Weighted clusters for the spin-3/2 Heisenberg model on the Lieb lattice

Spins 3/2 sit on the infinite Lieb lattice (a square lattice with an extra site on every bond). Its 2D cell has three sites (A, B1, B2), and B1(0,1) is B1 shifted by (0,1) cells. Each cell's four bonds are equivalent, with J = 1: A–B1, A–B1(0,1), A–B2, A–B2(1,0).
H = Σ J Sᵢ·Sⱼ counts each bond once, with ħ = 1. Bound the ground-state energy per site, e.

Bounds are rounded outwards (lower ones down, upper ones up), and a tiny safety margin can shift even round values. Gaps and percentages come from the printed numbers.

Let c be the mean of ⟨S·S⟩ over the bonds. Then e = (4/3)c. Adding angular momenta shows 4c ≥ −21/2 on a four-arm star (A, B1, B2, B1(0,1), B2(1,0)). Multiplying by 1/3 gives e ≥ −3.5000.

Any state bounds e from above. These repeat a unit along the given cell vectors, perhaps with commuting or disjoint gates on top, so that interval arithmetic can evaluate them on the infinite lattice.
optimized unit | repeated by | e ≤
three unentangled spins | (1,0) (0,1) | −3 + 10⁻⁶
three spins with 4 commuting gates exp(−iθSᶻSᶻ), one a bond, in local axes | (1,0) (0,1) | −3.3512
one 8-site and one 7-site cluster | (2,−1) (1,2) | −3.2567
one 6-site cluster joined by two 2-site gates | (1,1) (1,−1) | −3.3534

For Anderson's cluster bound, spread one cell's total coupling, 4 for c, over the matching terms in a cluster, to make an operator W. Averaged over its symmetry copies, ⟨W⟩ = 3e in the ground state, so e ≥ λ/3 for its lowest eigenvalue λ. The weights can be tuned, and other terms added with weights that cancel over equivalent places, since neither changes that average. These are five of 16 clusters tried with tuned weights, each the best trade-off of bound and simplicity in its size range, except III, picked as a weaker contrast:
I, A with three of its four neighbours: A, B1, B2, B2(1,0)
II, A with its four neighbours: A, B1, B2, B1(0,1), B2(1,0)
III, a bond with two of its four neighbours and one further site: A, B1, A(0,−1), B1(0,1), A(0,1)
IV, A with its four neighbours and one further site: A, B1, B1(0,1), B2, B2(1,0), A(0,−1)
V, a bond with its four neighbours and two further sites: A, B1, A(0,−1), B1(0,1), A(0,1), B1(0,−1), B2, B2(1,0)

The table has certified lower bounds on e, with the number of free weights in brackets. The gap is from a row's best bound to the best trial state's energy, relative to that energy's magnitude, 3.3534.
cluster | sites | bonds | equal weights | tuned weights | added pair terms | added four-site terms | gap | seconds
I | 4 | 3 | −3.6667 | −3.6667 (1) | −3.6667 (2) | none free | 9.3% | <0.1
II | 5 | 4 | −3.5001 | none free | none free | none free | 4.4% | <0.1
III | 5 | 4 | −3.9061 | −3.8653 (1) | −3.8652 (2) | none free | 15% | <0.1
IV | 6 | 5 | −3.6161 | −3.5001 (3) | −3.5001 (10) | −3.5001 (15) | 4.4% | 0.3
V | 8 | 7 | −3.6769 | −3.4984 (5) | −3.4653 (24) | not run | 3.3% | 33
On V, tuned weights close 55% of the gap from −3.6769 and added pair terms 10%. The 4 sites of I beat the 5 of III by 0.1985.

Number the sites of II from 1 to 5. Equal weights put 1 for c on 1–2, 1–3, 1–4, 1–5. For total Sᶻ = 5/2, 7/2, 9/2, 11/2, 13/2, W's lowest levels are −10.5000, −10.5000, −10.5000, −5.0000, 1.5000, and no other sector goes below the least of them. Interval Cholesky factorization proves W ≥ −10.5001, so e ≥ −3.5001.

The best lower bound is the table's entry for V with added pair terms, whose certificate isn't printed. So −3.4653 ≤ e ≤ −3.3534, which is 0.3534 to 0.4653 below the unentangled state's −3. Quantum Monte Carlo on 972 sites at temperature 1/20 gives an uncertified −3.4159 ± 0.0007, 44% of the way from the lower bound to the upper.